Raising a lower bound with dressed operators: 5 electrons in 5 orbitals of the radical [CH]=C=NC

The radical C₃H₄N (SMILES [CH]=C=NC, with its heavy atoms numbered from the left). Bond lengths in Å: C1–C2 1.23; C2–N 1.26; C4–H8 1.09. We keep 5 electrons in 5 localized ROHF/6-31G orbitals of the doublet, and freeze the other 24. Filled in the mean field: 1 = σ(C4–H8), 2 = π(C1–C2–N). Half filled: 3 = p(C1) − p(N). Empty: 4 = π*(C1–C2–N), 5 = σ*(C4–H8).

Let a_p and b_p remove an up and a down electron from orbital p, and E_pq = a_p†a_q + b_p†b_q. Then H = Σ h_pq E_pq + ½ Σ (pq|rs) (E_pq E_rs − δ_qr E_ps) is defined by these rounded integrals, with h_pq = h_qp and (pq|rs) = (qp|rs) = (rs|pq). Any others are set to zero. That can drop small repulsion integrals, apart from their mean field, which we add to h. With that and the rounding, this H is only a model of the active space. Energies are in millihartree.
h11 = −1989, h22 = −1617, h33 = −1486, h44 = −1109, h55 = −1107, h12 = 32, h13 = −16, h14 = −2, h15 = −64, h23 = 172, h24 = 81, h25 = −1, h34 = 111, h35 = −1, h45 = 19
(11|11) = 673, (11|22) = 191, (11|33) = 248, (11|44) = 181, (11|55) = 626, (22|22) = 437, (22|33) = 369, (22|44) = 446, (22|55) = 189, (33|33) = 446, (33|44) = 372, (33|55) = 244, (44|44) = 485, (44|55) = 179, (55|55) = 630
(13|13) = 13, (15|15) = 155, (23|23) = 105, (24|24) = 101, (34|34) = 96, (35|35) = 9
(11|12) = 9, (11|13) = −51, (11|14) = 10, (11|23) = −56, (11|25) = −8, (11|34) = −52, (11|35) = 25, (22|13) = 23, (22|15) = 18, (22|23) = 14, (22|24) = −56, (22|25) = 9, (22|35) = −18, (33|12) = −13, (33|13) = 31, (33|14) = −13, (33|15) = 23, (33|23) = −73, (33|24) = 21, (33|25) = 12, (33|34) = −67, (33|35) = −25, (33|45) = 9, (44|13) = 23, (44|15) = 17, (44|23) = 39, (44|24) = −37, (44|25) = 8, (44|34) = 24, (44|35) = −18, (55|12) = 8, (55|13) = −47, (55|14) = 9, (55|15) = −11, (55|23) = −55, (55|25) = −9, (55|34) = −50, (55|35) = 27
(12|23) = 11, (12|34) = 9, (13|15) = 14, (13|23) = −9, (13|34) = −8, (13|35) = −8, (14|23) = 8, (14|34) = 9, (15|23) = −8, (15|34) = −8, (15|35) = −24, (23|24) = 8, (23|34) = 92, (23|35) = 8, (23|45) = −8, (24|34) = 30, (34|45) = −8

E₀ is the lowest energy of this finite-basis H for 5 electrons with total spin 1/2. ⟨H⟩ is linear in the moments γ_pq = ⟨E_pq⟩ and Γ(pq|rs) = ⟨E_pq E_rs⟩ − δ_qr γ_ps, the spin-free one- and two-electron reduced density matrices (RDMs). As H is real, we can take the state to be real, with γ_pq = γ_qp and Γ(pq|rs) = Γ(rs|pq) = Γ(qp|sr). Minimizing ⟨H⟩ over all values of the moments that meet a chosen set of necessary conditions is a semidefinite program, and gives a lower bound (the variational 2-RDM method, or bootstrap).

Our operators are the excitations E_pq, the triplet excitations M_pq = √6 b_p†a_q, the singlet pairs S_pq = b_q a_p + b_p a_q, the triplet pairs T_pq = √6 a_q a_p, the hole pairs S† and T†, and c_p = √2 a_p and c†. The square roots only clear fractions. Averaging a state over all directions of its spin leaves γ and Γ unchanged, so we always do so, for trial states too. Then γ and Γ determine the averages of our operators' products, through ⟨a_p†a_q⟩ = γ_pq/2, ⟨a_p†b_r†b_s a_q⟩ = [2Γ(pq|rs) + Γ(ps|rq)]/6 and ⟨a_p†a_r†a_s a_q⟩ = [Γ(pq|rs) − Γ(ps|rq)]/6, and the same with a and b exchanged.

The N-representability conditions that we impose are:
- Sum rules, two for the number of electrons and one for the total spin: Σ γ_pp = 5, Σ_r Γ(pq|rr) = 4γ_pq and Σ Γ(pq|qp) = −4.
- The square O†O has ⟨O†O⟩ ≥ 0 for every real combination O of the operators in a chosen basis, so that their moment matrix ⟨A†B⟩ is positive semidefinite. It has a block for each type of operator, and the constant 1 counts as type E. Complete blocks give the P (S, T), Q (S†, T†) and G (E, M) conditions.

For a cubic operator O, the three-body terms cancel in the anticommutator {O†, O} = O†O + OO†, which we take as its square. So ⟨{O†, O}⟩ ≥ 0 is one more condition on the same moments (Erdahl). Cubic operators in the basis get blocks of their own, with entries ⟨{A†, B}⟩. The blocks Ec and Ma hold the products E_pq c_r (spin 1/2) and M_pq a_r (spin 3/2), and if complete they give the T2 condition. Sc and Ta hold S_pq c_r (spin 1/2) and T_pq a_r (spin 3/2), and give T1. Not all are independent, as S_pq c_r + S_qr c_p + S_rp c_q = 0.

This H is small enough to diagonalize, so we do that first. To make a trial state, we take the main kets of the exact lowest state, and optimize and round their amplitudes. This trial state, which we don't normalize, gives an upper bound. In its kets, pq creates the singlet pair a_p†b_q† + a_q†b_p†, pp creates a_p†b_p†, and a lone p creates a_p†.
ψ = 500|11 22 3⟩ − 90|11 23 4⟩ − 59|11 44 3⟩ − 45|22 55 3⟩ − 44|11 24 3⟩ + 41|11 22 4⟩ + 38|11 33 2⟩ + 13|11 44 2⟩ − 9|22 55 1⟩ + 8|23 55 4⟩ + 6|22 33 5⟩ + 5|13 22 5⟩ + 5|44 55 3⟩ − 4|22 55 4⟩ + 4|24 55 3⟩ + 3|14 33 2⟩ + 3|22 33 1⟩ + 3|22 44 1⟩ − 3|33 55 2⟩ + 2|11 33 4⟩ + 2|15 22 3⟩ + 2|15 22 4⟩ − 2|15 33 2⟩ + |11 35 2⟩ + |12 55 3⟩ + |12 55 4⟩ + |14 22 3⟩ + |22 45 3⟩ − |25 33 4⟩ − |33 44 1⟩ + |44 55 1⟩ − |44 55 2⟩
Its energy is U ≈ −5760.831, and its correlation energy, counted from its first ket, is 53. The orbitals hold 1.98, 1.92, 1.00, 0.08 and 0.02 electrons. By the gap we mean U minus the lower bound, and by a gain or loss a rise or fall of the lower bound. We also use E₀ to judge our progress and decide when to stop.

We start with every linear and quadratic operator in the basis. The bound is then −5764.00.

The solver's cost grows with the size of the moment matrix, so here we add dressed operators: fixed combinations of up to 6 terms, each of which takes only one row. To find candidates, we take the matrix that each cubic block would have if it were complete, as 1 − θ times its value at the minimizer plus θ times its value in ψ. We search it for small submatrices with a negative eigenvalue, and round the lowest eigenvectors of the most promising. There are three ways to use each: imposing only its own square, adding it to the basis as one operator, so that it can mix with the others in its block, and adding each of its terms separately. Each way includes the one before. At each step we try each candidate as one operator, and keep the one that gains most. Afterwards we compare the three ways for the winner and a random sample of the others. Choices are made before rounding, and ties or very near ties are broken arbitrarily. Gains, losses and computed bounds follow from the rounded gaps, so a very small gain or loss shows as zero. Moments, matrix entries, weights and other diagnostics are each rounded from unrounded values, so they can disagree in the last digits, or show as zero when small. Numbers are computed in floating point unless they are called proved. Proved bounds are rounded outwards, and the windows between them come from the printed numbers, as do percentages. By the minimizer we mean the optimal moments, taken near their analytic centre if they aren't unique.

The dual solution is a certificate: it writes ⟨H⟩ as the bound plus nonnegative terms, such as weighted squares. A term's slack is its value in ψ, so the slacks add up to the gap and show where the bound, or ψ, falls short. In a tight certificate, an operator's square can therefore have a large weight only if the operator nearly annihilates ψ. A certificate's split into squares isn't unique, so squares that we quote in different places can come from different splits. If a square averages to −v at the minimizer, forcing it up to zero should raise the bound by about kv²/2, where k is its stiffness. A new operator often gains more than that, since it allows other squares too. One extra solve gives the stiffness of every square: 1/k = gᵀ(∇²Φ)⁻¹g, where g is the gradient of that average with respect to the independent moments, and Φ = −μ Σ log det is the interior-point solver's barrier, summed over the blocks and scalar inequalities, at the central path's point with μ = gap/200.

Step 1. The gap is 3.17. We try 14 candidates, and show 5.
Slack in each block or other part of the certificate, leaving out any that rounds to zero: E 1.18, M 1.30, S 0.35, S† 0.34.
Terms with most slack, taking at most one from each block: the square of M24 − 0.15 M33 − 0.12 M44 − 0.12 M23 + … with weight 101 has 0.8; the square of E23 + 0.95 E34 + 0.7 E22 − 1.44 + … with weight 96 has 0.8; the square of S13† + 0.64 S22† + 0.54 S33† + 0.48 S14† + … with weight 12 has 0.16.
The minimizer has Γ(22|44) = 0.044 (0.059 in ψ) and Γ(23|32) = −0.917 (−0.911 in ψ; coefficient 105 in ⟨H⟩, counting every term with this moment). For A = S23c4, B = S22c3 and C = S44c3,
⟨{A†, A}⟩ = 4 − 2γ22 − 2γ33 − 2γ44 + 2Γ(22|33) + Γ(22|44) + 2Γ(23|32) + Γ(33|44) = 0.111
⟨{A†, B}⟩ = 2γ24 − 2Γ(22|24) + 2Γ(23|34) = −0.552, ⟨{B†, B}⟩ = 8 − 8γ22 − 4γ33 + 4Γ(22|22) + 4Γ(22|33) = 3.84
⟨{A†, C}⟩ = 2γ24 − 2Γ(23|34) − 2Γ(24|33) − 2Γ(24|44) = 0.553, ⟨{B†, C}⟩ = 4Γ(24|24) = −1.02, ⟨{C†, C}⟩ = 8 − 4γ33 − 8γ44 + 4Γ(33|44) + 4Γ(44|44) = 3.81
So O = A + 0.1B − 0.1C has ⟨{O†, O}⟩ = −0.013, against 0.0045 in ψ.
θ | O | ⟨{O†, O}⟩ | in ψ | k | kv²/2 | gain from its square | as one operator | as separate terms
0 | M43a4 − 0.4 M22a3 − 0.1 M23a4 − 0.1 M33a4 + 0.1 M42a3 | −0.050 | 0.0047 | 520 | 0.65 | 0.72 | 0.72 | 0.78
0 | M22a3 − M32a4 + M43a4 | −0.080 | 0.0051 | 240 | 0.77 | 0.56 | 0.56 | 0.57
0 | S23c4 − 0.8 S34c2 + 0.6 S33c2 + 0.2 S22c3 − 0.2 S44c3 | −0.049 | 0.0085 | 470 | 0.56 | 0.43 | 0.43 | 0.66
0.7 | S12c5 − 0.5 S25c1 | −0.023 | 0.0016 | 720 | 0.19 | 0.10 | 0.10 | 0.17
0 | S23c4 + 0.1 S22c3 − 0.1 S44c3 | −0.013 | 0.0045 | 3100 | 0.26 | 0.20 | 0.20 | 0.28
We keep M43a4 − 0.4 M22a3 − 0.1 M23a4 − 0.1 M33a4 + 0.1 M42a3. To see why M43a4 and M42a3 go together, note that M43a4|11 23 4⟩ = M42a3|11 22 3⟩ and M43a4|11 24 3⟩ = −M42a3|11 22 3⟩. In ψ, |11 23 4⟩, |11 24 3⟩ and |11 22 3⟩ have amplitudes −90, −44 and 500, so they cancel in M43a4 + 0.092 M42a3. Its square averages to 0.036 in ψ, against 0.066 for M43a4 alone.

Step 2. The gap is 2.447. We try 20 candidates, and show 5.
The minimizer has Γ(22|44) = 0.049 (0.059 in ψ) and Γ(24|42) = −0.043 (−0.052 in ψ; coefficient 101 in ⟨H⟩). For A = T23a4, B = T12a4 and C = T13a4,
⟨{A†, A}⟩ = 6 − 3γ22 − 3γ33 − 3γ44 + Γ(22|33) + Γ(22|44) − Γ(23|32) − Γ(24|42) + Γ(33|44) − Γ(34|43) = −0.0035
⟨{A†, B}⟩ = 3γ13 + Γ(12|23) − Γ(13|22) − Γ(13|44) + Γ(14|43) = 0.012, ⟨{B†, B}⟩ = 6 − 3γ11 − 3γ22 − 3γ44 + Γ(11|22) + Γ(11|44) − Γ(12|21) − Γ(14|41) + Γ(22|44) − Γ(24|42) = 0.10
⟨{A†, C}⟩ = −3γ12 + Γ(12|33) + Γ(12|44) − Γ(13|32) − Γ(14|42) = 0.009, ⟨{B†, C}⟩ = −3γ23 + Γ(11|23) − Γ(12|31) + Γ(23|44) − Γ(24|43) = −0.02, ⟨{C†, C}⟩ = 6 − 3γ11 − 3γ33 − 3γ44 + Γ(11|33) + Γ(11|44) − Γ(13|31) − Γ(14|41) + Γ(33|44) − Γ(34|43) = 0.07
So O = A − 0.2B − 0.2C has ⟨{O†, O}⟩ = −0.0067, against 0.0043 in ψ.
θ | O | ⟨{O†, O}⟩ | in ψ | k | kv²/2 | gain from its square | as one operator | as separate terms
0 | E45c1 − 0.8 E41c5 − 0.3 E31c5 + 0.2 E43c5 + 0.1 E32c5 | −0.019 | 0.0059 | 260 | 0.047 | 0.046 | 0.046 | 0.083
0.7 | E45c1 − 0.7 E41c5 − 0.6 E21c5 + 0.6 E25c1 − 0.6 E31c5 − 0.1 E45c3 | −0.028 | 0.0024 | 190 | 0.074 | 0.053 | 0.053 | 0.093
0 | S23c4 − S34c2 − 0.6 S44c2 + 0.5 S33c2 + 0.2 S22c3 − 0.2 S44c3 | −0.059 | 0.0040 | 260 | 0.45 | 0.403 | 0.403 | 0.548
0 | T13a5 − 0.8 T23a4 + 0.5 T13a4 − 0.5 T14a5 + 0.2 T24a5 + 0.05 T12a3 | −0.024 | 0.015 | 220 | 0.063 | 0.040 | 0.040 | 0.130
0 | T23a4 − 0.2 T12a4 − 0.2 T13a4 | −0.0067 | 0.0043 | 2000 | 0.045 | 0.046 | 0.046 | 0.079
We keep S23c4 − S34c2 − 0.6 S44c2 + 0.5 S33c2 + 0.2 S22c3 − 0.2 S44c3. Note that S23c4|11 23 4⟩ = S22c3|11 22 3⟩ and S23c4|11 24 3⟩ = −0.5 S22c3|11 22 3⟩. In ψ, |11 23 4⟩, |11 24 3⟩ and |11 22 3⟩ have amplitudes −90, −44 and 500, so they cancel in S23c4 + 0.14 S22c3. Its square averages to 0.053 in ψ, against 0.14 for S23c4 alone.

Step 3. The gap is 2.044. We try 15 candidates, and show 6.
Terms with most slack: the square of E34 + 0.94 E23 + 0.84 E22 − 1.81 + … with weight 52 has 0.5; the square of M24 + 0.19 M25 − 0.17 M33 − 0.12 M15 + … with weight 57 has 0.40; the square of S34 − 0.87 S44 + 0.7 S24 + 0.14 S23 + … with weight 45 has 0.18.
The minimizer has γ44 = 0.0806 (0.0787 in ψ) and Γ(22|44) = 0.054 (0.059 in ψ). For A = T23a4 and B = T12a4,
⟨{A†, A}⟩ = 6 − 3γ22 − 3γ33 − 3γ44 + Γ(22|33) + Γ(22|44) − Γ(23|32) − Γ(24|42) + Γ(33|44) − Γ(34|43) = −0.0052
⟨{A†, B}⟩ = 3γ13 + Γ(12|23) − Γ(13|22) − Γ(13|44) + Γ(14|43) = 0.014, ⟨{B†, B}⟩ = 6 − 3γ11 − 3γ22 − 3γ44 + Γ(11|22) + Γ(11|44) − Γ(12|21) − Γ(14|41) + Γ(22|44) − Γ(24|42) = 0.11
So O = A − 0.1B has ⟨{O†, O}⟩ = −0.0069, against 0.00056 in ψ.
θ | O | ⟨{O†, O}⟩ | in ψ | k | kv²/2 | gain from its square | as one operator | as separate terms
0.7 | E45c1 − 0.6 E41c5 − 0.1 E45c3 | −0.012 | 0.0015 | 410 | 0.030 | 0.025 | 0.025 | 0.039
0.7 | M22a3 + 0.2 M22a4 − 0.2 M43a4 − 0.1 M32a3 − 0.1 M42a3 + 0.07 M23a4 | −0.013 | 0.0012 | 610 | 0.052 | 0.063 | 0.082 | 0.204
0 | M11a3 + 0.1 M41a4 | −0.0078 | 0.0022 | 390 | 0.012 | 0.006 | 0.007 | 0.042
0 | S25c1 − 0.9 S12c5 | −0.017 | 0.0025 | 210 | 0.030 | 0.027 | 0.027 | 0.035
0.7 | S35c1 − 0.6 S15c3 − 0.1 S25c4 − 0.1 S33c1 | −0.017 | 0.0012 | 180 | 0.026 | 0.012 | 0.012 | 0.042
0 | T23a4 − 0.1 T12a4 | −0.0069 | 0.00056 | 4100 | 0.10 | 0.166 | 0.166 | 0.186
We keep T23a4 − 0.1 T12a4. Since T23a4 takes an electron from the nearly empty π*(C1–C2–N), and its adjoint puts an electron into the nearly full π(C1–C2–N), both nearly annihilate ψ, and its square averages to only 0.0002 there.

Step 4. The gap is 1.878. We try 17 candidates, and show 5.
The minimizer has Γ(22|55) = 0.014 (0.033 in ψ). For A = S22c5, B = S44c5 and C = S12c4,
⟨{A†, A}⟩ = 8 − 8γ22 − 4γ55 + 4Γ(22|22) + 4Γ(22|55) = 0.105
⟨{A†, B}⟩ = 4Γ(24|24) = −0.958, ⟨{B†, B}⟩ = 8 − 8γ44 − 4γ55 + 4Γ(44|44) + 4Γ(44|55) = 7.50
⟨{A†, C}⟩ = 2Γ(12|45) = 0.01, ⟨{B†, C}⟩ = −2Γ(14|25) − 2Γ(15|24) = 0.00, ⟨{C†, C}⟩ = 4 − 2γ11 − 2γ22 − 2γ44 + 2Γ(11|22) + Γ(11|44) + 2Γ(12|21) + Γ(22|44) = 0.06
So O = A + 0.13B − 0.1C has ⟨{O†, O}⟩ = −0.019, against 0.064 in ψ.
θ | O | ⟨{O†, O}⟩ | in ψ | k | kv²/2 | gain from its square | as one operator | as separate terms
0 | M11a3 − 0.5 M11a4 − 0.3 M11a2 − 0.2 M21a3 + 0.04 M41a3 | −0.018 | 0.0051 | 360 | 0.058 | 0.039 | 0.040 | 0.055
0 | S22c5 + 0.13 S44c5 − 0.1 S12c4 | −0.019 | 0.064 | 73 | 0.013 | 0.006 | 0.014 | 0.039
0 | S33c4 − 0.5 S33c1 − 0.5 S44c2 + 0.2 S34c2 | −0.020 | 0.013 | 500 | 0.10 | 0.078 | 0.080 | 0.152
0 | S35c1 − 0.8 S15c3 | −0.012 | 0.0010 | 80 | 0.006 | 0.003 | 0.004 | 0.008
0 | T13a5 + 0.4 T13a4 − 0.4 T14a5 + 0.1 T24a5 + 0.05 T12a3 | −0.015 | 0.0090 | 860 | 0.10 | 0.078 | 0.078 | 0.126
We keep S33c4 − 0.5 S33c1 − 0.5 S44c2 + 0.2 S34c2. Since S44c2 takes an electron from the nearly empty π*(C1–C2–N), and its adjoint puts an electron into the nearly full π(C1–C2–N), both nearly annihilate ψ, and its square averages to only 0.024 there.

Step 5. The gap is 1.798. We try 14 candidates, and show 4.
The minimizer has γ44 = 0.0815 (0.0787 in ψ) and Γ(22|44) = 0.0561 (0.0592 in ψ). For A = T23a4 and B = T23a5,
⟨{A†, A}⟩ = 6 − 3γ22 − 3γ33 − 3γ44 + Γ(22|33) + Γ(22|44) − Γ(23|32) − Γ(24|42) + Γ(33|44) − Γ(34|43) = −0.0008
⟨{A†, B}⟩ = −3γ45 + Γ(22|45) − Γ(24|52) + Γ(33|45) − Γ(34|53) = −0.008, ⟨{B†, B}⟩ = 6 − 3γ22 − 3γ33 − 3γ55 + Γ(22|33) + Γ(22|55) − Γ(23|32) − Γ(25|52) + Γ(33|55) − Γ(35|53) = 0.07
So O = A + 0.1B has ⟨{O†, O}⟩ = −0.0017, against 0.00079 in ψ.
θ | O | ⟨{O†, O}⟩ | in ψ | k | kv²/2 | gain from its square | as one operator | as separate terms
0 | M11a3 − 0.4 M11a2 − 0.3 M12a3 | −0.013 | 0.0082 | 380 | 0.032 | 0.025 | 0.025 | 0.038
0 | S35c1 − 0.9 S15c3 + 0.9 S33c4 + 0.4 S13c4 − 0.1 S44c3 − 0.05 S13c2 | −0.032 | 0.015 | 54 | 0.028 | 0.016 | 0.074 | 0.166
0 | T23a4 + 0.1 T23a5 | −0.0017 | 0.00079 | 19000 | 0.027 | 0.031 | 0.061 | 0.062
0.7 | T13a5 − 0.6 T14a5 + 0.5 T23a4 + 0.1 T13a4 | −0.011 | 0.0008 | 690 | 0.042 | 0.023 | 0.043 | 0.110
We keep S35c1 − 0.9 S15c3 + 0.9 S33c4 + 0.4 S13c4 − 0.1 S44c3 − 0.05 S13c2.

Step 6. The gap is 1.724. We try 14 candidates, and show 6.
The minimizer has Γ(44|55) = 0.021 (0.001 in ψ) and Γ(35|53) = −0.0047 (−0.0081 in ψ; coefficient 9 in ⟨H⟩). For A = M53a5, B = M41a5, C = M43a5 and D = M23a5,
⟨{A†, A}⟩ = 3γ55 − Γ(33|55) − 2Γ(35|53) − 3Γ(55|55) = −0.0078
⟨{A†, B}⟩ = −2Γ(13|54) − Γ(14|53) = 0.001, ⟨{B†, B}⟩ = 3γ44 − 2Γ(11|44) + Γ(11|55) − Γ(14|41) − Γ(15|51) − 2Γ(44|55) − Γ(45|54) = 0.004
⟨{A†, C}⟩ = 3γ45 − 2Γ(33|45) − Γ(34|53) − 3Γ(45|55) = −0.010, ⟨{B†, C}⟩ = −2Γ(13|44) + Γ(13|55) − Γ(14|43) − Γ(15|53) = 0.011, ⟨{C†, C}⟩ = 3γ44 − 2Γ(33|44) + Γ(33|55) − Γ(34|43) − Γ(35|53) − 2Γ(44|55) − Γ(45|54) = 0.09
⟨{A†, D}⟩ = 3γ25 − Γ(23|35) − 2Γ(25|33) − 3Γ(25|55) = 0.02, ⟨{B†, D}⟩ = −2Γ(13|24) − Γ(14|23) = 0.00, ⟨{C†, D}⟩ = 3γ24 − Γ(23|34) − 2Γ(24|33) − 2Γ(24|55) − Γ(25|54) = 0.28, ⟨{D†, D}⟩ = 3γ22 − 2Γ(22|33) − 2Γ(22|55) − Γ(23|32) − Γ(25|52) + Γ(33|55) − Γ(35|53) = 2.85
So O = A − 0.4B + 0.3C − 0.04D has ⟨{O†, O}⟩ = −0.012, against 0.0074 in ψ.
θ | O | ⟨{O†, O}⟩ | in ψ | k | kv²/2 | gain from its square | as one operator | as separate terms
0 | E25c1 − 0.8 E21c5 − 0.5 E31c5 − 0.2 E54c5 + 0.1 E45c5 | −0.017 | 0.0027 | 240 | 0.035 | 0.032 | 0.032 | 0.036
0.7 | E25c1 − 0.6 E21c5 − 0.4 E31c5 + 0.1 E45c5 | −0.012 | 0.0017 | 380 | 0.027 | 0.026 | 0.026 | 0.030
0 | M53a5 − 0.4 M41a5 + 0.3 M43a5 − 0.04 M23a5 | −0.012 | 0.0074 | 490 | 0.035 | 0.040 | 0.042 | 0.074
0 | T23a4 + 0.1 T23a5 | −0.0019 | 0.00079 | 20000 | 0.036 | 0.036 | 0.067 | 0.067
0 | T13a5 + 0.6 T23a4 | −0.0083 | 0.00023 | 910 | 0.031 | 0.019 | 0.019 | 0.063
0 | T13a5 − 0.4 T14a5 + 0.3 T13a4 + 0.04 T12a3 | −0.011 | 0.0050 | 1200 | 0.073 | 0.061 | 0.063 | 0.110
We keep T23a4 + 0.1 T23a5.

Step 7. The gap is 1.657. We try 12 candidates, and show 5.
The minimizer has Γ(44|55) = 0.019 (0.001 in ψ) and Γ(35|53) = −0.0047 (−0.0081 in ψ; coefficient 9 in ⟨H⟩). For A = M53a5, B = M41a5, C = M43a5 and D = M23a5,
⟨{A†, A}⟩ = 3γ55 − Γ(33|55) − 2Γ(35|53) − 3Γ(55|55) = −0.0077
⟨{A†, B}⟩ = −2Γ(13|54) − Γ(14|53) = 0.002, ⟨{B†, B}⟩ = 3γ44 − 2Γ(11|44) + Γ(11|55) − Γ(14|41) − Γ(15|51) − 2Γ(44|55) − Γ(45|54) = 0.004
⟨{A†, C}⟩ = 3γ45 − 2Γ(33|45) − Γ(34|53) − 3Γ(45|55) = −0.008, ⟨{B†, C}⟩ = −2Γ(13|44) + Γ(13|55) − Γ(14|43) − Γ(15|53) = 0.011, ⟨{C†, C}⟩ = 3γ44 − 2Γ(33|44) + Γ(33|55) − Γ(34|43) − Γ(35|53) − 2Γ(44|55) − Γ(45|54) = 0.088
⟨{A†, D}⟩ = 3γ25 − Γ(23|35) − 2Γ(25|33) − 3Γ(25|55) = 0.02, ⟨{B†, D}⟩ = −2Γ(13|24) − Γ(14|23) = 0.00, ⟨{C†, D}⟩ = 3γ24 − Γ(23|34) − 2Γ(24|33) − 2Γ(24|55) − Γ(25|54) = 0.28, ⟨{D†, D}⟩ = 3γ22 − 2Γ(22|33) − 2Γ(22|55) − Γ(23|32) − Γ(25|52) + Γ(33|55) − Γ(35|53) = 2.85
So O = A − 0.4B + 0.3C − 0.03D has ⟨{O†, O}⟩ = −0.012, against 0.0071 in ψ.
θ | O | ⟨{O†, O}⟩ | in ψ | k | kv²/2 | gain from its square | as one operator | as separate terms
0.7 | E25c1 − 0.5 E21c5 − 0.3 E31c5 + 0.1 E45c5 | −0.010 | 0.0015 | 450 | 0.023 | 0.021 | 0.021 | 0.024
0 | M53a5 − 0.4 M41a5 + 0.3 M43a5 − 0.03 M23a5 | −0.012 | 0.0071 | 480 | 0.035 | 0.029 | 0.035 | 0.057
0.7 | S25c1 − 0.1 S25c3 | −0.0062 | 0.00077 | 830 | 0.016 | 0.013 | 0.023 | 0.036
0 | T13a5 − 0.4 T14a5 + 0.3 T13a4 + 0.1 T24a5 + 0.03 T12a3 | −0.011 | 0.0050 | 1200 | 0.073 | 0.065 | 0.066 | 0.112
0 | T13a5 + 0.2 T13a4 + 0.03 T12a3 | −0.0072 | 0.0029 | 1200 | 0.031 | 0.027 | 0.030 | 0.054
We keep T13a5 − 0.4 T14a5 + 0.3 T13a4 + 0.1 T24a5 + 0.03 T12a3. Note that T13a4|11 23 4⟩ = T12a3|11 22 3⟩ and T13a4|11 24 3⟩ = −T12a3|11 22 3⟩. In ψ, |11 23 4⟩, |11 24 3⟩ and |11 22 3⟩ have amplitudes −90, −44 and 500, so they cancel in T13a4 + 0.092 T12a3. Its square averages to 0.057 in ψ, against 0.086 for T13a4 alone.

Step 8. The gap is 1.591. We try 17 candidates, and show 5.
The minimizer has Γ(12|31) = 0.088 (0.094 in ψ; coefficient 0 in ⟨H⟩). For A = E31c5, B = E21c5, C = E35c1 and D = E44c5,
⟨{A†, A}⟩ = 2γ33 + Γ(11|55) + 2Γ(13|31) − Γ(33|55) = −0.0042
⟨{A†, B}⟩ = 2γ23 + 2Γ(12|31) − Γ(23|55) = −0.0039, ⟨{B†, B}⟩ = 2γ22 + Γ(11|55) + 2Γ(12|21) − Γ(22|55) = 0.006
⟨{A†, C}⟩ = −γ33 − Γ(13|31) + Γ(15|51) − Γ(35|53) = 0.001, ⟨{B†, C}⟩ = −γ23 − Γ(12|31) − Γ(25|53) = 0.002, ⟨{C†, C}⟩ = 2γ33 − Γ(11|33) + Γ(11|55) + 2Γ(35|53) = 0.003
⟨{A†, D}⟩ = 2Γ(13|44) = −0.016, ⟨{B†, D}⟩ = 2Γ(12|44) = −0.004, ⟨{C†, D}⟩ = −Γ(13|44) = 0.01, ⟨{D†, D}⟩ = 2γ44 + 2Γ(44|44) = 0.23
So O = A + 0.4B − 0.3C + 0.1D has ⟨{O†, O}⟩ = −0.0090, against 0.0036 in ψ.
θ | O | ⟨{O†, O}⟩ | in ψ | k | kv²/2 | gain from its square | as one operator | as separate terms
0 | E31c5 + 0.4 E21c5 − 0.3 E35c1 + 0.1 E44c5 | −0.0090 | 0.0036 | 640 | 0.026 | 0.018 | 0.018 | 0.018
0 | E31c5 + 0.4 E21c5 | −0.0064 | 0.0018 | 910 | 0.019 | 0.012 | 0.012 | 0.013
0.7 | S13c5 − 0.7 S33c5 − 0.1 S34c5 | −0.015 | 0.0012 | 560 | 0.063 | 0.036 | 0.064 | 0.096
0.7 | T12a5 − 0.7 T23a4 − 0.6 T13a5 + 0.1 T23a5 | −0.012 | 0.0007 | 830 | 0.060 | 0.043 | 0.058 | 0.074
0 | T12a5 − 0.5 T23a4 + 0.2 T23a5 | −0.0073 | 0.0020 | 1400 | 0.037 | 0.031 | 0.052 | 0.056
We keep S13c5 − 0.7 S33c5 − 0.1 S34c5. Note that (S33c5)†|11 22 4⟩ = −2 (S34c5)†|11 22 3⟩. These kets have amplitudes 41 and 500 in ψ, so they cancel in the adjoint of S33c5 + 0.16 S34c5. Its square averages to 0.0020 in ψ, against 0.056 for S33c5 alone.

Step 9. The gap is 1.527. We try 18 candidates, and show 4.
Terms with most slack: the square of E34 − 0.95 E11 − 0.94 E55 + 1.28 + … with weight 39 has 0.28; the square of M24 − 0.86 M15 + 0.46 M11 + 0.31 M55 + … with weight 21 has 0.17.
The minimizer has Γ(12|31) = 0.090 (0.094 in ψ; coefficient 0 in ⟨H⟩) and Γ(13|22) = 0.008 (−0.009 in ψ; coefficient 46 in ⟨H⟩). For A = M11a2, B = M11a3, C = M12a3 and D = M21a3,
⟨{A†, A}⟩ = 3γ11 − 3Γ(11|11) − Γ(11|22) − 2Γ(12|21) = −0.0040
⟨{A†, B}⟩ = −Γ(11|23) − 2Γ(12|31) = 0.0028, ⟨{B†, B}⟩ = 3γ11 − 3Γ(11|11) − Γ(11|33) − 2Γ(13|31) = 0.002
⟨{A†, C}⟩ = 3Γ(11|13) + Γ(12|23) − Γ(13|22) = −0.017, ⟨{B†, C}⟩ = −3Γ(11|12) + Γ(12|33) − Γ(13|32) = 0.008, ⟨{C†, C}⟩ = 3γ11 − 2Γ(11|22) − 2Γ(11|33) − Γ(12|21) − Γ(13|31) + Γ(22|33) − Γ(23|32) = 0.08
⟨{A†, D}⟩ = −3Γ(12|32) = −0.005, ⟨{B†, D}⟩ = 3γ12 − 3Γ(11|12) − 2Γ(12|33) − Γ(13|32) = 0.005, ⟨{C†, D}⟩ = −3Γ(12|12) = 0.00, ⟨{D†, D}⟩ = 3γ22 − 2Γ(11|22) + Γ(11|33) − Γ(12|21) − Γ(13|31) − 2Γ(22|33) − Γ(23|32) = 0.08
So O = A − 0.5B + 0.2C + 0.1D has ⟨{O†, O}⟩ = −0.012, against 0.0036 in ψ.
θ | O | ⟨{O†, O}⟩ | in ψ | k | kv²/2 | gain from its square | as one operator | as separate terms
0.7 | E25c1 − 0.4 E31c5 + 0.05 E45c5 | −0.0047 | 0.00087 | 690 | 0.008 | 0.006 | 0.006 | 0.009
0 | M11a2 − 0.5 M11a3 + 0.2 M12a3 + 0.1 M21a3 | −0.012 | 0.0036 | 480 | 0.035 | 0.026 | 0.026 | 0.029
0.7 | M11a2 − 0.4 M11a3 − 0.2 M31a5 + 0.1 M12a3 | −0.010 | 0.0017 | 600 | 0.030 | 0.020 | 0.021 | 0.028
0.7 | T12a5 − 0.8 T13a5 − 0.8 T23a4 + 0.2 T23a5 + 0.01 T34a5 | −0.015 | 0.0016 | 640 | 0.072 | 0.058 | 0.068 | 0.107
We keep T12a5 − 0.8 T13a5 − 0.8 T23a4 + 0.2 T23a5 + 0.01 T34a5.

Step 10. The gap is 1.459. We try 18 candidates, and show 5.
The minimizer has Γ(22|55) = 0.022 (0.033 in ψ) and Γ(11|23) = −0.185 (−0.189 in ψ; coefficient −112 in ⟨H⟩). For A = S25c1 and B = S13c5,
⟨{A†, A}⟩ = 4 − 2γ11 − 2γ22 − 2γ55 + Γ(11|22) + Γ(11|55) + 2Γ(22|55) + 2Γ(25|52) = −0.003
⟨{A†, B}⟩ = γ23 − Γ(11|23) − Γ(12|31) − Γ(23|55) − Γ(25|53) = −0.0016, ⟨{B†, B}⟩ = 4 − 2γ11 − 2γ33 − 2γ55 + 2Γ(11|33) + Γ(11|55) + 2Γ(13|31) + Γ(33|55) = −0.003
So O = A + 0.9B has ⟨{O†, O}⟩ = −0.0083, against 0.0015 in ψ.
θ | O | ⟨{O†, O}⟩ | in ψ | k | kv²/2 | gain from its square | as one operator | as separate terms
0.7 | E25c1 + 0.2 E23c1 − 0.2 E35c1 + 0.05 E43c1 + 0.01 E22c1 | −0.0067 | 0.00086 | 720 | 0.016 | 0.011 | 0.011 | 0.015
0.7 | M43a4 − 0.7 M53a5 − 0.5 M54a5 − 0.08 M23a4 − 0.08 M33a4 + 0.08 M42a3 | −0.012 | 0.0014 | 260 | 0.019 | 0.013 | 0.016 | 0.035
0.7 | M11a4 − 0.4 M11a5 − 0.1 M31a4 − 0.01 M41a3 | −0.0065 | 0.0014 | 560 | 0.012 | 0.009 | 0.009 | 0.017
0 | S25c1 + 0.9 S13c5 | −0.0083 | 0.0015 | 560 | 0.019 | 0.013 | 0.052 | 0.061
0.7 | T14a5 + T23a4 − 0.1 T13a4 | −0.0056 | 0.0014 | 680 | 0.011 | 0.006 | 0.009 | 0.047
We keep S25c1 + 0.9 S13c5.

Step 11. The gap is 1.407. We try 16 candidates, and show 6.
Slack by part: E 0.43, M 0.23, S 0.17, S† 0.22, Sc 0.25, Ta 0.11.
The minimizer has Γ(45|54) = −0.006 (−0.001 in ψ; coefficient 0 in ⟨H⟩) and Γ(35|54) = 0.0017 (−0.0008 in ψ; coefficient 0 in ⟨H⟩). For A = S45c1, B = S35c1, C = S15c4 and D = S15c3,
⟨{A†, A}⟩ = 4 − 2γ11 − 2γ44 − 2γ55 + Γ(11|44) + Γ(11|55) + 2Γ(44|55) + 2Γ(45|54) = −0.003
⟨{A†, B}⟩ = −2γ34 + Γ(11|34) + 2Γ(34|55) + 2Γ(35|54) = 0.0041, ⟨{B†, B}⟩ = 4 − 2γ11 − 2γ33 − 2γ55 + Γ(11|33) + Γ(11|55) + 2Γ(33|55) + 2Γ(35|53) = 0.000
⟨{A†, C}⟩ = −2 + γ11 + γ44 + γ55 − Γ(11|55) + Γ(14|41) − Γ(15|51) − Γ(44|55) − Γ(45|54) = 0.003, ⟨{B†, C}⟩ = γ34 + Γ(13|41) − Γ(34|55) − Γ(35|54) = −0.002, ⟨{C†, C}⟩ = 4 − 2γ11 − 2γ44 − 2γ55 + Γ(11|44) + 2Γ(11|55) + 2Γ(15|51) + Γ(44|55) = −0.001
⟨{A†, D}⟩ = γ34 + Γ(13|41) − Γ(34|55) − Γ(35|54) = −0.002, ⟨{B†, D}⟩ = −2 + γ11 + γ33 + γ55 − Γ(11|55) + Γ(13|31) − Γ(15|51) − Γ(33|55) − Γ(35|53) = 0.001, ⟨{C†, D}⟩ = −2γ34 + Γ(11|34) + Γ(34|55) = 0.001, ⟨{D†, D}⟩ = 4 − 2γ11 − 2γ33 − 2γ55 + Γ(11|33) + 2Γ(11|55) + 2Γ(15|51) + Γ(33|55) = 0
So O = A − 0.7B − 0.6C + 0.4D has ⟨{O†, O}⟩ = −0.017, against 0.0012 in ψ.
θ | O | ⟨{O†, O}⟩ | in ψ | k | kv²/2 | gain from its square | as one operator | as separate terms
0.7 | E21c5 − 0.3 E31c5 − 0.01 E51c1 | −0.0053 | 0.00078 | 1000 | 0.014 | 0.012 | 0.012 | 0.015
0 | E21c5 − 0.3 E31c5 | −0.0052 | 0.0010 | 1000 | 0.014 | 0.011 | 0.011 | 0.013
0 | M11a4 − 0.2 M31a4 − 0.1 M41a4 + 0.03 M31a3 + 0.02 M31a2 | −0.0054 | 0.0033 | 510 | 0.007 | 0.006 | 0.007 | 0.007
0 | S45c1 − 0.7 S35c1 − 0.6 S15c4 + 0.4 S15c3 | −0.017 | 0.0012 | 99 | 0.014 | 0.009 | 0.018 | 0.067
0 | S12c5 − 0.5 S13c5 + 0.4 S24c5 | −0.0063 | 0.0024 | 730 | 0.014 | 0.013 | 0.038 | 0.043
0.7 | T13a5 + 0.06 T24a5 − 0.01 T34a5 | −0.0013 | 0.00010 | 7000 | 0.006 | 0.006 | 0.024 | 0.038
We keep S12c5 − 0.5 S13c5 + 0.4 S24c5.

Step 12. The gap is 1.369. We try 17 candidates, and show 5.
The off-diagonal moments that lower the minimizer's energy most, relative to ψ, are Γ(24|24) = −0.233 (−0.219 in ψ; coefficient 101 in ⟨H⟩), Γ(15|15) = −0.183 (−0.178 in ψ; coefficient 155 in ⟨H⟩) and Γ(11|13) = −0.002 (−0.007 in ψ; coefficient −102 in ⟨H⟩).
θ | O | ⟨{O†, O}⟩ | in ψ | k | kv²/2 | gain from its square | as one operator | as separate terms
0.7 | E45c1 − 0.4 E35c1 − 0.06 E45c3 | −0.0045 | 0.0010 | 610 | 0.006 | 0.006 | 0.006 | 0.008
0.7 | M43a4 − 0.6 M53a5 − 0.5 M54a5 − 0.08 M23a4 − 0.08 M33a4 + 0.08 M42a3 | −0.013 | 0.0013 | 390 | 0.033 | 0.025 | 0.028 | 0.054
0 | S23c4 + 0.12 S22c3 − 0.12 S44c3 | −0.0038 | 0.00021 | 7900 | 0.057 | 0.048 | 0.070 | 0.123
0 | S23c4 − 0.5 S34c2 + 0.18 S22c3 − 0.18 S44c3 | −0.0062 | 0.00040 | 3400 | 0.065 | 0.065 | 0.100 | 0.197
0.7 | T13a5 + 0.06 T24a5 − 0.01 T34a5 | −0.0010 | 0.00010 | 7300 | 0.004 | 0.004 | 0.018 | 0.033
We keep S23c4 − 0.5 S34c2 + 0.18 S22c3 − 0.18 S44c3. Note that S34c2|11 23 4⟩ = −0.5 S22c3|11 22 3⟩ and S34c2|11 24 3⟩ = −0.5 S22c3|11 22 3⟩. In ψ, |11 23 4⟩, |11 24 3⟩ and |11 22 3⟩ have amplitudes −90, −44 and 500, so they cancel in S34c2 − 0.13 S22c3. Its square averages to 0.053 in ψ, against 0.13 for S34c2 alone.

Step 13. The gap is 1.269. We try 16 candidates, and show 5.
θ | O | ⟨{O†, O}⟩ | in ψ | k | kv²/2 | gain from its square | as one operator | as separate terms
0 | E45c1 − 0.7 E35c1 | −0.0059 | 0.0018 | 440 | 0.008 | 0.006 | 0.006 | 0.007
0.7 | E45c1 − 0.5 E35c1 − 0.1 E45c3 | −0.0056 | 0.0014 | 510 | 0.008 | 0.006 | 0.006 | 0.008
0.7 | S45c1 − 0.6 S35c1 | −0.010 | 0.0007 | 480 | 0.024 | 0.015 | 0.042 | 0.048
0 | S45c1 − 0.7 S15c4 − 0.6 S35c1 | −0.020 | 0.0013 | 100 | 0.020 | 0.012 | 0.029 | 0.082
0 | T14a5 + 0.3 T13a5 − 0.1 T13a4 | −0.0025 | 0.0010 | 2200 | 0.007 | 0.006 | 0.013 | 0.033
We keep S45c1 − 0.6 S35c1.

Step 14. The gap is 1.227. We try 15 candidates, and show 6.
θ | O | ⟨{O†, O}⟩ | in ψ | k | kv²/2 | gain from its square | as one operator | as separate terms
0.7 | E41c5 + 0.3 E21c5 − 0.07 E43c5 − 0.03 E32c5 | −0.0030 | 0.00077 | 730 | 0.003 | 0.002 | 0.002 | 0.005
0.7 | S14c5 − 0.7 S15c4 − 0.4 S55c1 + 0.3 S11c5 | −0.011 | 0.0016 | 200 | 0.012 | 0.008 | 0.036 | 0.076
0 | S33c1 + 0.6 S33c2 − 0.5 S22c4 − 0.5 S34c1 − 0.3 S33c4 | −0.016 | 0.018 | 160 | 0.020 | 0.013 | 0.027 | 0.320
0 | T14a5 − 0.5 T13a5 − 0.1 T13a4 | −0.0030 | 0.00095 | 1800 | 0.008 | 0.008 | 0.013 | 0.037
0.7 | T14a5 − 0.8 T13a5 − 0.05 T13a4 − 0.04 T24a5 | −0.0040 | 0.00053 | 1500 | 0.012 | 0.012 | 0.020 | 0.042
0.7 | T14a5 − 0.8 T13a5 | −0.0034 | 0.00072 | 1400 | 0.008 | 0.008 | 0.020 | 0.027
We keep S14c5 − 0.7 S15c4 − 0.4 S55c1 + 0.3 S11c5.

Step 15. The gap is 1.191. We try 18 candidates, and show 5.
θ | O | ⟨{O†, O}⟩ | in ψ | k | kv²/2 | gain from its square | as one operator | as separate terms
0 | E21c5 + E31c5 + 0.1 E44c5 − 0.1 E45c5 + 0.04 E31c1 | −0.0048 | 0.0035 | 640 | 0.007 | 0.010 | 0.010 | 0.013
0.7 | E21c5 + E31c5 − 0.4 E45c1 − 0.1 E45c5 + 0.03 E31c1 + 0.01 E51c1 | −0.0058 | 0.0015 | 640 | 0.011 | 0.014 | 0.014 | 0.015
0 | M11a4 − 0.5 M11a5 | −0.0014 | 0.0018 | 2400 | 0.002 | 0.003 | 0.003 | 0.004
0.7 | M11a5 − 0.9 M54a5 + 0.8 M53a5 − 0.5 M11a4 + 0.01 M31a3 | −0.0048 | 0.0018 | 1500 | 0.017 | 0.023 | 0.024 | 0.026
0.7 | S22c4 − 0.8 S44c2 − 0.5 S34c2 | −0.0060 | 0.0012 | 5900 | 0.11 | 0.088 | 0.178 | 0.237
We keep S22c4 − 0.8 S44c2 − 0.5 S34c2.

Step 16. The gap is 1.013. We try 15 candidates, and show 6.
θ | O | ⟨{O†, O}⟩ | in ψ | k | kv²/2 | gain from its square | as one operator | as separate terms
0 | M53a5 − 0.9 M54a5 + 0.8 M11a5 | −0.0029 | 0.0018 | 2200 | 0.009 | 0.009 | 0.011 | 0.011
0 | S33c1 + 0.13 S23c1 + 0.1 S23c5 | −0.0061 | 0.0059 | 340 | 0.006 | 0.004 | 0.018 | 0.070
0 | S33c1 + 0.13 S23c1 | −0.0057 | 0.0052 | 340 | 0.006 | 0.003 | 0.022 | 0.051
0.7 | S33c1 + 0.3 S34c1 + 0.22 S23c1 + 0.02 S55c3 + 0.01 S22c1 | −0.0074 | 0.0016 | 340 | 0.009 | 0.006 | 0.022 | 0.165
0.7 | T13a5 − T14a5 + 0.1 T13a4 + 0.04 T24a5 + 0.01 T12a3 | −0.0037 | 0.00055 | 3100 | 0.021 | 0.025 | 0.041 | 0.059
0.7 | T13a5 − T14a5 + 0.05 T13a4 | −0.0031 | 0.00064 | 2900 | 0.014 | 0.016 | 0.041 | 0.059
We keep T13a5 − T14a5 + 0.05 T13a4.

Step 17. The gap is 0.972. We try 17 candidates, and show 5.
θ | O | ⟨{O†, O}⟩ | in ψ | k | kv²/2 | gain from its square | as one operator | as separate terms
0.7 | S33c1 + 0.3 S34c1 + 0.22 S23c1 + 0.02 S55c3 + 0.01 S22c1 − 0.01 S44c3 | −0.0066 | 0.0015 | 330 | 0.007 | 0.007 | 0.015 | 0.193
0 | S24c5 + 0.7 S12c5 + 0.5 S24c1 + 0.2 S23c5 + 0.2 S34c1 | −0.0066 | 0.0054 | 1700 | 0.037 | 0.030 | 0.037 | 0.142
0 | S24c5 + 0.6 S12c5 + 0.2 S23c5 | −0.0041 | 0.0045 | 2200 | 0.018 | 0.016 | 0.034 | 0.053
0 | S33c1 + 0.14 S23c1 | −0.0050 | 0.0049 | 310 | 0.004 | 0.003 | 0.018 | 0.052
0 | T12a5 − 0.9 T14a5 + 0.1 T23a5 | −0.00076 | 0.0014 | 4300 | 0.001 | 0.002 | 0.010 | 0.024
We keep S24c5 + 0.7 S12c5 + 0.5 S24c1 + 0.2 S23c5 + 0.2 S34c1.

With 17 dressed operators, the bound is −5761.766 and the gap is 0.935. We stop here to keep the program small. The operators' squares alone would leave a gap of 1.532, and their separate terms (42 operators) would leave 0.597.
For comparison, a greedy search with up to 17 plain operators, which also adds many operators at once and prunes them, picks these, with the gap after each: T23a4 → 2.478; S22c3, S23c4, S34c2, S44c2 and S44c3 → 1.852; T12a4 → 1.753; S22c4 → 1.681; S33c4 → 1.607; S13c4 → 1.514; S15c3 → 1.436; S13c2 → 1.349; S24c1 → 1.270; S33c1 → 1.191; S22c1 → 1.126; S12c4 → 1.064; S14c3 → 1.014.

Completing every cubic block would leave a gap of 0.168.

The sum-of-squares certificate for the conditions that we chose, rounded to rational numbers and verified in exact arithmetic, proves E₀ ≥ −5761.767. These are some of its main squares:
weight | operator | slack
377 | E15 − 0.3 E11 − 0.3 E55 + 0.66 + … | 0.07
275 | E11 + E55 − 0.23 E13 − 2.4 + … | 0.10
168 | E24 + 0.12 E42 + 0.11 E34 − 0.09 E23 + … | 0.04
150 | M15 − 0.23 M11 − 0.21 M55 − 0.09 M35 + … | 0.08
93 | S44 − 0.29 S34 − 0.26 S24 + 0.22 S33 + … | 0.04
37 | E34 + 0.35 E14 + 0.31 E23 + 0.3 E32 + … | 0.11

With the trial state, we have proved −5761.767 ≤ E₀ ≤ −5760.831, a window of 0.936, or 1.8% of ψ's correlation energy. Our earlier diagonalization gave E₀ ≈ −5760.904, so the lower bound is off by 0.863 and the upper by 0.073.